Effective mass along ∇z from the ground state's density, in a tetragonal lattice with space group P4₂2₁2

In the infinite continuum, H = −∇² + (∇²√ρ)/√ρ has ground state √ρ, where

ρ = 1 + 0.35 C₁ − 0.7 C₂ + 0.35 C₃
C₁ = cos x cos z + cos y cos z
C₂ = sin x sin y cos z
C₃ = cos x sin 2z − cos y sin 2z

The coordinates are the phases of the reciprocal basis vectors, in which ∇² = ∂x² + ∂y² + 0.75∂z². For small k along ∇z the lowest band is φ|k|². Bound φ = m/m*, which is also a mean-field condensate's superfluid fraction at this density.

Bounds are rounded outwards (lower ones down, upper ones up). Percentages come from the printed numbers.

For periodic u, the state √ρ exp(iκ(z + u)) has energy κ²J, where J = ⟨ρ|∇(z + u)|²⟩ is a mean over the cell. The best u is exact to order κ², so φ = min J/0.75. Subdividing the cell proves 0.12 ≤ ρ ≤ 1.88, so φ ≥ 0.12. By Cauchy–Schwarz, any conserved current also gives a lower bound. A uniform one gives φ ≥ 1/⟨1/ρ⟩ ≥ 0.74, and straight streamlines (Leggett) the mean of each line's harmonic mean, φ ≥ 0.76. At fixed z, ρ averages to 1, so no u(z) improves on φ ≤ 1.

Any u has a residual r = ∇·ρ∇(z + u), and correcting it would lower J by exactly ⟨r (−∇·ρ∇)⁻¹ r⟩. Replacing ρ there by its extremes puts the minimum between J − R/0.12 and J − R/1.88, where R = ⟨r (−∇²)⁻¹ r⟩. These 15 waves are needed, with −∇²f = tf:

wave | t | mean square
f₁ = cos x sin z + cos y sin z | 1.75 | 1/2
f₂ = sin x sin y sin z | 2.75 | 1/8
f₃ = cos x cos 2z − cos y cos 2z | 4 | 1/2
f₄ = sin 2z | 3 | 1/2
f₅ = cos 2x cos z − cos 2y cos z | 4.75 | 1/2
f₆ = cos x cos y sin 2z | 5 | 1/8
f₇ = sin 2x sin y cos z − sin x sin 2y cos z | 5.75 | 1/4
f₈ = cos 2x sin 2z + cos 2y sin 2z | 7 | 1/2
f₉ = sin 2x sin y sin 2z + sin x sin 2y sin 2z | 8 | 1/4
f₁₀ = cos 2x cos 3z − cos 2y cos 3z | 10.75 | 1/2
f₁₁ = cos 2x cos 2y sin 2z | 11 | 1/8
f₁₂ = sin 2x sin y cos 3z − sin x sin 2y cos 3z | 11.75 | 1/4
f₁₃ = sin 4z | 12 | 1/2
f₁₄ = cos x cos y sin 4z | 14 | 1/8
f₁₅ = cos 2x sin 4z + cos 2y sin 4z | 16 | 1/2

∇z·∇C₁ = −0.75 f₁, ∇z·∇C₂ = −0.75 f₂ and ∇z·∇C₃ = 1.5 f₃. So u = 0 has r = −0.2625 f₁ + 0.525 f₂ + 0.525 f₃ and R = 0.2625²×(1/2)/1.75 + 0.525²×(1/8)/2.75 + 0.525²×(1/2)/4 ≈ 0.06667, giving 0.25 ≤ φ ≤ 0.96, which gains nothing from below. Next vary u in f₁, f₂ and f₃.

−∇·(C₁∇f₁) = (3/4) f₄ + (5/2) f₆ + (7/8) f₈
−∇·(C₂∇f₁) = (7/8) f₉
−∇·(C₃∇f₁) = (5/16) f₅ − (17/16) f₁₀
−∇·(C₁∇f₂) = (9/8) f₉
−∇·(C₂∇f₂) = (3/16) f₄ − (7/16) f₈ + (11/16) f₁₁
−∇·(C₃∇f₂) = (9/16) f₇ − (21/16) f₁₂
−∇·(C₁∇f₃) = (7/8) f₅ + (13/8) f₁₀
−∇·(C₂∇f₃) = (7/8) f₇ + (13/8) f₁₂
−∇·(C₃∇f₃) = 3 f₁₃ − 7 f₁₄ + 2 f₁₅

With coefficients c₁, c₂ and c₃, J = 0.75 + 0.2625 c₁ − 0.13125 c₂ − 0.525 c₃ + 0.875 c₁² + 0.34375 c₂² + 2 c₃². Near its minimum, u = −0.15 f₁ + 0.19 f₂ + 0.13 f₃ has J ≈ 0.6833 and
r = 0.0025 f₂ + 0.005 f₃ + 0.0643125 f₄ − 0.02340625 f₅ + 0.13125 f₆ + 0.04221875 f₇ − 0.01225 f₈ − 0.1666875 f₉ − 0.12971875 f₁₀ + 0.0914375 f₁₁ + 0.23515625 f₁₂ − 0.1365 f₁₃ + 0.3185 f₁₄ − 0.091 f₁₅.
Then R ≈ 0.00613 (its largest parts being 19% from f₁₂, 15% from f₁₄ and 14% from f₉), so 0.842 ≤ φ ≤ 0.907. The best u has the symmetry of ∇z·∇ρ, and all such waves up to a cutoff give:

symmetrized waves in u | J/0.75 ≤ | φ ≥ | φ ≤ | width/(1 − φ) | time
5 with t ≤ 4 | 0.911 | 0.847 | 0.907 | 60% | 5 ms
11 with t ≤ 7 | 0.910 | 0.851 | 0.906 | 55% | 0.9 ms
25 with t ≤ 11.75 | 0.905 | 0.875 | 0.903 | 28% | 1 ms
56 with t ≤ 20 | 0.9010 | 0.8940 | 0.9006 | 6.6% | 6 ms
124 with t ≤ 35 | 0.8999 | 0.8986 | 0.8999 | 1.3% | 3 ms
275 with t ≤ 58.75 | 0.89969 | 0.89947 | 0.89968 | 0.21% | 15 ms
513 with t ≤ 89 | 0.899647 | 0.899608 | 0.899645 | 0.037% | 38 ms

So 1.111549 ≤ m*/m ≤ 1.111596. Second order in ρ − 1 gives 1 − 0.06667/0.75, which is provably too high, by about 11% of 1 − φ. Along ∇x, φ lies in [0.945, 0.947], so that direction is lighter.

Changing the modulation gives:

ρ | second order | certified φ
1 + 0.175 C₁ − 0.35 C₂ + 0.175 C₃ | 0.978 | [0.977, 0.978]
1 − 0.7 C₂ + 0.35 C₃ | 0.937 | [0.931, 0.932]
1 + 0.35 C₁ + 0.35 C₃ | 0.928 | [0.921, 0.922]
1 + 0.35 C₁ − 0.7 C₂ | 0.957 | [0.953, 0.954]